Confining the equilibrium size of ¹Σg⁺ in two electrons on four charges 2/3 (line with spacings R, 3R/2 and R)

Two electrons move in the continuum around fixed point charges: X(1), X(2), X(3) and X(4) lie on a line in that order, with spacings R, 3R/2 and R. In atomic units Ĥ = h₁ + h₂ + 1/r₁₂ + C/R, with h = −∇²/2 − (2/3)/r_X(1) − (2/3)/r_X(2) − (2/3)/r_X(3) − (2/3)/r_X(4). Here C/R is the centres' exact repulsion, so C is 2·(4/9)/1 + (4/9)/1.5 + 2·(4/9)/2.5 + (4/9)/3.5 ≈ 1.668. The point group is D∞h, of whose rotations about the z axis only multiples of 45° are used to sort the states. E(R) is the lowest level in ¹Σg⁺ (totally symmetric). Where is its minimum, with the shape held fixed?

Bounds are rounded outwards (lower ones down, upper ones up), C is rounded down in the bound for small R, and each chord's constant term comes from its rounded slope. Gaps and percentages come from the printed numbers, and the gaps are rounded up.

At each size, h is replaced by certified lower bounds on its levels, and 1/r₁₂ by the smaller (Q r₁₂ Q)⁻¹ on a set Q of orbital pairs. That is Bazley's lower bound on E, and it also gives a ρ below the next level. A normalized ψ of K correlated Gaussians gives the upper bound λ, with residual r = (Ĥ − λ)ψ. For a shift c that makes Ĥ + c positive, (Ĥ − E)(Ĥ − ρ)/(Ĥ + c) ≥ 0. This weighted form of Temple's inequality puts E within the gap μ(ρ + c)/(ρ − λ) of λ, for a certified μ ≥ ⟨r|(Ĥ + c)⁻¹|r⟩, rounded up far enough to cover the rounding of λ. An uncertified scan with a small basis locates the well and guides the choice of sizes. At R = 1.74, where ρ = −0.431 and c = 1.972:

K | λ | weighted gap
8 | −0.7091 | 0.0118·1.541/0.2781 ≤ 0.0654
16 | −0.7130 | 0.00282·1.541/0.2820 ≤ 0.0155
32 | −0.71403 | 0.000441·1.541/0.28303 ≤ 0.00241
64 | −0.714177 | 5.09×10⁻⁵·1.541/0.283177 ≤ 0.000277
128 | −0.7141934 | 4.42×10⁻⁶·1.541/0.2831934 ≤ 0.0000241
256 | −0.71419476 | 4.48×10⁻⁷·1.541/0.28319476 ≤ 0.00000244

The well's lowest upper bound is U = −0.71419476, at R = 1.74. Other sizes, each with its own c, can do with fewer Gaussians where they lie well above that:

R | Bazley | ρ | K | λ | weighted gap | best lower bound L | seconds
0.8 | −0.5197 | 0.184 | 8 | −0.4954 | 0.0109·3/0.6794 ≤ 0.0482 | −0.5197 | 7.5
1.35 | −0.7079 | −0.296 | 64 | −0.699068 | 4.34×10⁻⁵·1.839/0.403068 ≤ 0.000199 | −0.699267 | 14
1.6 | −0.7188 | −0.396 | 128 | −0.7127377 | 4.16×10⁻⁶·1.632/0.3167377 ≤ 0.0000215 | −0.7127592 | 29
1.685 | −0.7188 | −0.418 | 128 | −0.7139896 | 4.56×10⁻⁶·1.563/0.2959896 ≤ 0.0000241 | −0.7140137 | 27
1.719 | −0.7187 | −0.425 | 256 | −0.71416698 | 4.35×10⁻⁷·1.555/0.28916698 ≤ 0.00000234 | −0.71416932 | 78
1.731 | −0.7192 | −0.429 | 256 | −0.71419011 | 3.85×10⁻⁷·1.558/0.28519011 ≤ 0.00000211 | −0.71419222 | 93
1.74 | −0.7193 | −0.431 | 256 | −0.71419476 | 4.48×10⁻⁷·1.541/0.28319476 ≤ 0.00000244 | −0.71419720 | 81
1.748 | −0.7193 | −0.432 | 256 | −0.71419003 | 4.62×10⁻⁷·1.544/0.28219003 ≤ 0.00000253 | −0.71419256 | 78
1.76 | −0.7192 | −0.435 | 256 | −0.71416769 | 5.08×10⁻⁷·1.528/0.27916769 ≤ 0.00000279 | −0.71417048 | 78
1.795 | −0.7190 | −0.441 | 256 | −0.71400328 | 4.77×10⁻⁷·1.52/0.27300328 ≤ 0.00000266 | −0.71400594 | 61
1.9 | −0.7163 | −0.457 | 128 | −0.7127334 | 4.26×10⁻⁶·1.476/0.2557334 ≤ 0.0000246 | −0.7127580 | 18
2.2 | −0.7073 | −0.484 | 64 | −0.704625 | 4.90×10⁻⁵·1.388/0.220625 ≤ 0.000309 | −0.704934 | 11
3.2 | −0.6608 | −0.497 | 8 | −0.6558 | 0.00780·1.292/0.1588 ≤ 0.0635 | −0.6608 | 5.1
7 | −0.5318 | −0.500 | 8 | −0.5233 | 0.0104·1.352/0.0233 ≤ 0.6035 | −0.5318 | 15
15 | −0.4739 | −0.474 | 8 | −0.4726 | no bound | −0.4739 | 14

Scaling lengths by R turns R²Ĥ into a kinetic energy plus R times a fixed potential, so R²E is concave and lies above its chords. Between sizes a and b, R²(E − U) is therefore at least its own chord less |U|(R − a)(b − R). Give each size with L > U the reach w = R√((L − U)/|U|), rounded down. By Cauchy–Schwarz, E stays above U between two sizes whose reaches add up to more than the step between them:

R | L − U | w | w + next w, against the step
0.8 | 0.19449476 | 0.417 | 0.612 > 0.55
1.35 | 0.01492776 | 0.195 | 0.2667 > 0.25
1.6 | 0.00143556 | 0.0717 | 0.0985 > 0.085
1.685 | 0.00018106 | 0.0268 | 0.037 > 0.034
1.719 | 0.00002544 | 0.0102 | 0.01346 > 0.012
1.731 | 0.00000254 | 0.00326 | —
1.74 | −0.00000244 | no reach | —
1.748 | 0.00000220 | 0.00306 | 0.01326 > 0.012
1.76 | 0.00002428 | 0.0102 | 0.0393 > 0.035
1.795 | 0.00018882 | 0.0291 | 0.1143 > 0.105
1.9 | 0.00143676 | 0.0852 | 0.3352 > 0.3
2.2 | 0.00926076 | 0.25 | 1.124 > 1
3.2 | 0.05339476 | 0.874 | 4.404 > 3.8
7 | 0.18239476 | 3.53 | 12.23 > 8
15 | 0.24029476 | 8.7 | —

For small R, uniting the centres and dropping the electrons' repulsion (1s², charge 8/3) gives E ≥ −64/9 + 1.6677/R, which is at least 1.22 up to R = 0.2. Its reach there is 0.329, and 0.746 > 0.6 joins it to R = 0.8. For large R, the lowest level of h is above −0.3142 at R = 15 and never falls on stretching (Lieb and Simon), so from there on E ≥ −0.6284 > U. Over all R, then, E is lowest between R = 1.731 and 1.748 (±0.49%). The chords there, rounded down to R²E ≥ 2.15400401 − 2.48063647R and 2.16916146 − 2.48934765R, keep E above −0.7141999 and −0.7141990, so that minimum is in [−0.7141999, −0.71419476]. The minimum is between 0.26975031 and 0.2697555 below separated centres with one 1s electron on a charge 2/3 and one 1s electron on another charge 2/3 (−2/9 − 2/9 = −4/9), a depth known to ±0.00096%. Other ways of breaking up, or of changing shape, may lie lower. Bazley's bounds alone first exceed U at R = 1.35 and 2.2, going outwards.